6 bosons with Coulomb and linear forces in 3D

In the 3D continuum (ħ = 1), 6 bosons have H = Σ pᵢ²/2 + Σ (−1/rᵢⱼ + rᵢⱼ/10), with 15 pairs. Bound the lowest energy E at zero total momentum.

Final and intermediate bounds are rounded outwards (lower ones down, upper ones up), with their coefficients rounded in the safe direction. Gaps come from the printed numbers.

1. Hall and Post's identity. At zero total momentum Σ pᵢ² = Σ (pᵢ − pⱼ)²/6, so H is 1/3 of a sum over pairs of h = −∇² − 3/r + 0.3r.

2. A Coulomb envelope. Positive powers of r are convex in 1/r, so they lie above their tangents, and −∇² − g/r ≥ −g²/(2ℓ + 2)² at angular momentum ℓ.
Touching at r = 0.6, h ≥ −∇² + 0.36 − 3.108/r ≥ 0.36 − 3.108²/4 ≥ −2.0550.
So E ≥ 5(−2.0550) = −10.275.

3. Local energies. If φu > 0 and Q = r(h − ε)(φu)/φ ≥ 0, then h ≥ ε at that angular momentum, by Barta's inequality. The polynomial u is the series solution of Q = 0, cut off and rounded down.
ε = −2.00, φ = exp(−1.8r): Q = −ru″ − (2 − 3.6r)u′ + (0.6 − 1.24r + 0.3r²)u.
Then u = 1 + 0.3r gives Q ≥ 0.02r − 0.072r² + 0.09r³ ≥ 0, as 0.072² ≤ 4·0.02·0.09.
ε = −1.976, φ = exp(−2r): Q = −ru″ − (2 − 4r)u′ + (1 − 2.024r + 0.3r²)u.
Then u = 1 + 0.5r + 0.0793r² gives Q ≥ 0.0002r + 0.0017r² − 0.01051r³ + 0.02379r⁴ ≥ 0, as 0.01051² ≤ 4·0.0017·0.02379.
ε = −1.966, φ = exp(−2.2r): Q = −ru″ − (2 − 4.4r)u′ + (1.4 − 2.874r + 0.3r²)u.
Then u = 1 + 0.7r + 0.197r² + 0.0248r³ gives Q ≥ 0.004r + 0.005902r³ − 0.01218r⁴ + 0.00744r⁵ ≥ 0, as 0.01218² ≤ 4·0.005902·0.00744.
The first polynomial gives E ≥ 5(−2.00) = −10, and the last E ≥ 5(−1.966) = −9.83.

4. A trial state. With all 6 in exp(−r²/2), the relative motion has the oscillator energy 15/2, half of it kinetic, and Σ⟨1/rᵢⱼ⟩ = 15·√(2/π) ≥ 11.968 and Σ⟨rᵢⱼ⟩ = 15·2√(2/π) ≤ 23.937.

5. The upper bound. Stretching that state by t gives ⟨H⟩ ≤ 15/(4t²) − 11.968/t + 2.3937t. At t = 0.59, E ≤ −8.099.

Result: −9.83 ≤ E ≤ −8.099. Relative to the trial state's kinetic energy, (15/4)/0.59² ≈ 10.8, the gaps are 20.1% (Coulomb envelope), 17.6% (first polynomial) and 16.0% (last polynomial). The pair's numerical solution, which guided each ε, would give −9.806 (uncertified).

Second case. 6 bosons have H = Σ pᵢ²/2 + Σ (−1/rᵢⱼ + rᵢⱼ/4), with 15 pairs.

1. Hall and Post's identity. At zero total momentum Σ pᵢ² = Σ (pᵢ − pⱼ)²/6, so H is 1/3 of a sum over pairs of h = −∇² − 3/r + 3r/4.

2. A Coulomb envelope.
Touching at r = 0.6, h ≥ −∇² + 0.9 − 3.27/r ≥ 0.9 − 3.27²/4 ≥ −1.774.
So E ≥ 5(−1.774) = −8.87.

3. Local energies.
ε = −1.64, φ = exp(−2r): Q = −ru″ − (2 − 4r)u′ + (1 − 2.36r + 0.75r²)u.
Then u = 1 + 0.5r gives Q ≥ 0.14r − 0.43r² + 0.375r³ ≥ 0, as 0.43² ≤ 4·0.14·0.375.
ε = −1.59, φ = exp(−2.3r): Q = −ru″ − (2 − 4.6r)u′ + (1.6 − 3.7r + 0.75r²)u.
Then u = 1 + 0.8r + 0.21r² gives Q ≥ 0.058r² − 0.177r³ + 0.157r⁴ ≥ 0, as 0.177² ≤ 4·0.058·0.157.
ε = −1.565, φ = exp(−2.6r): Q = −ru″ − (2 − 5.2r)u′ + (2.2 − 5.195r + 0.75r²)u.
Then u = 1 + 1.1r + 0.4908r² + 0.1016r³ gives Q ≥ 0.0002r + 0.00038r² + 0.083774r³ − 0.15972r⁴ + 0.0762r⁵ ≥ 0, as 0.15972² ≤ 4·0.083774·0.0762.
The first polynomial gives E ≥ 5(−1.64) = −8.2, and the last E ≥ 5(−1.565) ≥ −7.83.

4. A trial state. As in the last case.

5. The upper bound. Stretching that state by t gives ⟨H⟩ ≤ 15/(4t²) − 11.968/t + 5.9843t. At t = 0.55, E ≤ −6.07.

Result: −7.83 ≤ E ≤ −6.07. Relative to the trial state's kinetic energy, (15/4)/0.55² ≈ 12.4, the gaps are 22.6% (Coulomb envelope), 17.2% (first polynomial) and 14.2% (last polynomial). The pair's numerical solution would give −7.79 (uncertified).

Third case. 6 bosons have H = Σ pᵢ²/2 + Σ (−1/rᵢⱼ + rᵢⱼ), with 15 pairs.

1. Hall and Post's identity. At zero total momentum Σ pᵢ² = Σ (pᵢ − pⱼ)²/6, so H is 1/3 of a sum over pairs of h = −∇² − 3/r + 3r.

2. A Coulomb envelope.
Touching at r = 0.5, h ≥ −∇² + 3 − 3.75/r ≥ 3 − 3.75²/4 ≥ −0.516.
So E ≥ 5(−0.516) = −2.58.

3. Local energies.
ε = −0.11, φ = exp(−2.5r): Q = −ru″ − (2 − 5r)u′ + (2 − 6.14r + 3r²)u.
Then u = 1 + r gives Q ≥ 0.86r − 3.14r² + 3r³ ≥ 0, as 3.14² ≤ 4·0.86·3.
ε = 0.08, φ = exp(−3.1r): Q = −ru″ − (2 − 6.2r)u′ + (3.2 − 9.69r + 3r²)u.
Then u = 1 + 1.6r + 0.89r² gives Q ≥ 0.01r + 1.38r² − 3.83r³ + 2.67r⁴ ≥ 0, as 3.83² ≤ 4·1.38·2.67.
ε = 0.13, φ = exp(−3.5r): Q = −ru″ − (2 − 7r)u′ + (4 − 12.38r + 3r²)u.
Then u = 1 + 2r + 1.603r² + 0.5911r³ gives Q ≥ 0.002r + 0.0008r² + 0.93236r³ − 2.5089r⁴ + 1.7733r⁵ ≥ 0, as 2.5089² ≤ 4·0.93236·1.7733.
ε = 0.155, φ = exp(−3.9r): Q = −ru″ − (2 − 7.8r)u′ + (4.8 − 15.365r + 3r²)u.
Then u = 1 + 2.4r + 2.479r² + 1.391r³ + 0.4168r⁴ gives Q ≥ 0.001r + 0.0036r² + 0.000365r³ + 1.0690r⁴ − 2.2312r⁵ + 1.2504r⁶ ≥ 0, as 2.2312² ≤ 4·1.0690·1.2504.
The first polynomial gives E ≥ 5(−0.11) = −0.55, and the last E ≥ 5·0.155 ≥ 0.77.

4. A trial state. As in the last case.

5. The upper bound. Stretching that state by t gives ⟨H⟩ ≤ 15/(4t²) − 11.968/t + 23.937t. At t = 0.45, E ≤ 2.70.

Result: 0.77 ≤ E ≤ 2.70. Relative to the trial state's kinetic energy, (15/4)/0.45² ≈ 18.5, the gaps are 28.5% (Coulomb envelope), 17.6% (first polynomial) and 10.4% (last polynomial). The pair's numerical solution would give 0.88 (uncertified).